Magnetization steps of spins 1/2 on a 3×5 grid

All 15 sites have spin s = 1/2. H = Σ J Sᵢ·Sⱼ over 22 bonds:
J = 1 on the path 1–2–…–5, the path 6–7–…–10, the path 11–12–…–15, 1–6, 2–7, 3–8, 4–9, 5–10, 6–11, 7–12, 8–13, 9–14, 10–15
Bound the lowest energy E(S) of each total spin. With M the total Sᶻ, which M are provably the ground state's in H − hM?

Bounds on E(S) are rounded outwards (lower ones down, upper ones up), and the largest ε is rounded up. Gaps, steps and percentages come from the printed numbers.

The polarized state has E(15/2) = 22×0.25 = 5.5. A magnon Σ uᵢS⁻ᵢ lowers this by ε if εuᵢ = Σⱼ J sⱼ(uᵢ − uⱼ). Here Σⱼ J sⱼ is 1 on {1,5,11,15}, 1.5 on {2,3,4,6,10,12,13,14} and 2 on {7,8,9}, which leads to ε(ε − 1/2)(ε − 3/2)(ε² − (3/2)ε + 1/4)(ε² − (5/2)ε + 5/4)²(ε² − (7/2)ε + 11/4)(ε² − (9/2)ε + 19/4)(ε² − (11/2)ε + 29/4) = 0. The largest ε is the top root of ε² − (11/2)ε + 29/4, just under 3.3091. Magnons are bosons whose hard cores and SᶻSᶻ repulsion (J > 0) only raise the energy, so E(15/2 − k) ≥ 5.5 − 3.3091k, and ε is the saturation field.

For S = 11/2, split H − 3M into solvable pieces, whose minima add up to a lower bound. S(A) sums the spins on the sites A, and a ⊗ b → c gives the sizes of two spins and of their sum. M′ is a piece's own M:
  (3/4) S₁·S₂ − (3/4)M′ is least at 1/2 ⊗ 1/2 → 0: (3/4)×(−3/4) − (3/4)×0 = −9/16; likewise S₄·S₅, S₁₁·S₁₂ and S₁₄·S₁₅
  (5/12) S₂·S₃ − (5/12)M′ is least at 1/2 ⊗ 1/2 → 0: (5/12)×(−3/4) − (5/12)×0 = −5/16; likewise S₃·S₄, S₁₂·S₁₃ and S₁₃·S₁₄
  (1/3) S₇·S₈ − (1/3)M′ is least at 1/2 ⊗ 1/2 → 0: (1/3)×(−3/4) − (1/3)×0 = −1/4; likewise S₈·S₉
  (1/4) S₂·S(1,3) − (3/8)M′ is least at 1/2 ⊗ 1 → 1/2: (1/4)×(−1) − (3/8)×(1/2) = −7/16; likewise S₄·S(3,5), S₁₂·S(11,13) and S₁₄·S(13,15)
  S₆·S(1,11) − (3/2)M′ is least at 1/2 ⊗ 1 → 1/2: −1 − (3/2)×(1/2) = −7/4; likewise S₁₀·S(5,15)
  (1/2) S₇·S(2,6) − (3/4)M′ is least at 1/2 ⊗ 1 → 1/2: (1/2)×(−1) − (3/4)×(1/2) = −7/8; likewise S₇·S(6,12), S₉·S(4,10) and S₉·S(10,14)
  (1/6) S₇·S(2,12) − (1/4)M′ is least at 1/2 ⊗ 1 → 1/2: (1/6)×(−1) − (1/4)×(1/2) = −7/24; likewise S₉·S(4,14)
  (1/3) S₈·S(3,13) − (1/2)M′ is least at 1/2 ⊗ 1 → 1/2: (1/3)×(−1) − (1/2)×(1/2) = −7/12
  (1/3) S(2,8)·S(3,7) − (11/24)M′ is least at 1 ⊗ 1 → 1: (1/3)×(−1) − (11/24)×1 = −19/24; likewise S(3,9)·S(4,8), S(7,13)·S(8,12) and S(8,14)·S(9,13)
Bonds in several pieces get their full J: 3/4 + 1/4 = 1 on 1–2; 5/12 + 1/3 + 1/4 = 1 on 2–3; 1/2 + 1/3 + 1/6 = 1 on 2–7; 3×1/3 = 1 on 3–8, 7–8; 2×1/2 = 1 on 6–7 (and bonds equivalent by symmetry). The pieces' fields total 3/2 + 3/4 + 3/8 = 21/8 on 1, 5, 11, 15; 2×3/4 + 11/24 + 5/12 + 3/8 + 1/4 = 3 on 2, 4, 12, 14; 1/2 + 2×11/24 + 2×5/12 + 2×3/8 = 3 on 3, 13; 3/2 + 2×3/4 = 3 on 6, 10; 2×3/4 + 2×11/24 + 1/3 + 1/4 = 3 on 7, 9; 1/2 + 4×11/24 + 2×1/3 = 3 on 8. The field missing on single spins costs at most 4×(3/8)×(1/2) = 3/4. The sum is −4×9/16 − 4×5/16 − 2×1/4 − 4×7/16 − 2×7/4 − 4×7/8 − 2×7/24 − 7/12 − 4×19/24 − 3/4 = −107/6, so at M = S, E(S) ≥ −107/6 + 3S.

A moment bound minimizes ⟨H⟩ requiring only ⟨O†O⟩ ≥ 0 for spin polynomials O of a given degree, and that S² acts as S(S+1) in the moments used. From degree 2 it also uses two facts about a sector's lowest state: ⟨[H, Sᵢ·Sⱼ×Sₖ]⟩ = 0, and ⟨[O, [H, O]]⟩ ≥ 0 for O = Σ c Sᵢ·Sⱼ. At S = 11/2 the sizes are 34 (<0.1 s) and 1113 (3 s) moments. Certified bounds on E(S), with the pieces retuned for each S:
S | multiplets | magnons ≥ | pieces ≥ | degree 1 ≥ | degree 2 ≥ | trial ≤
13/2 | 14 | 2.190 | 2.062 | −7.620 | 2.190 | 2.191
11/2 | 90 | −1.119 | −1.334 | −10.057 | −0.684 | −0.615
9/2 | 350 | −4.428 | −4.157 | −12.101 | −3.089 | −2.941
7/2 | 910 | −7.737 | −6.334 | −13.761 | −5.089 | −4.881
5/2 | 1638 | −11.046 | −8.150 | −15.044 | −6.678 | −6.480
3/2 | 2002 | −14.355 | −9.000 | −15.955 | −7.812 | −7.635
1/2 | 1430 | −17.664 | −9.000 | −16.501 | −8.447 | −8.387

Relative to the spectrum's width, about 5.5 + 8.387 = 13.887, the worst gaps to the trial energies are 67% for magnons (at S = 1/2), 12% for pieces (at S = 5/2), 71% for degree 1 (at S = 13/2) and 1.5% for degree 2 (at S = 7/2).

M = S is lowest wherever its trial energy − hS is below the lower bound − hS′ of every other spin S′. That proves these steps below saturation:
  M = 1/2 between h = 0 and −7.812 + 8.387 = 0.575
  M = 3/2 between h = −7.635 + 8.447 = 0.812 and −6.678 + 7.635 = 0.957
  M = 5/2 between h = −6.48 + 7.812 = 1.332 and −5.089 + 6.48 = 1.391
  M = 9/2 between h = −2.941 + 5.089 = 2.148 and −0.684 + 2.941 = 2.257
  M = 11/2 between h = −0.615 + 3.089 = 2.474 and 2.19 + 0.615 = 2.805
  M = 13/2 between h = 2.191 + 0.684 = 2.875 and 5.5 − 2.191 = 3.309
The widest of these, at 1/15 of the full M, spans 17% of the saturation field. The table leaves M = 7/2 undecided. The graph is bipartite, so Lieb–Mattis gives S = 1/2 at h = 0 without any numerics.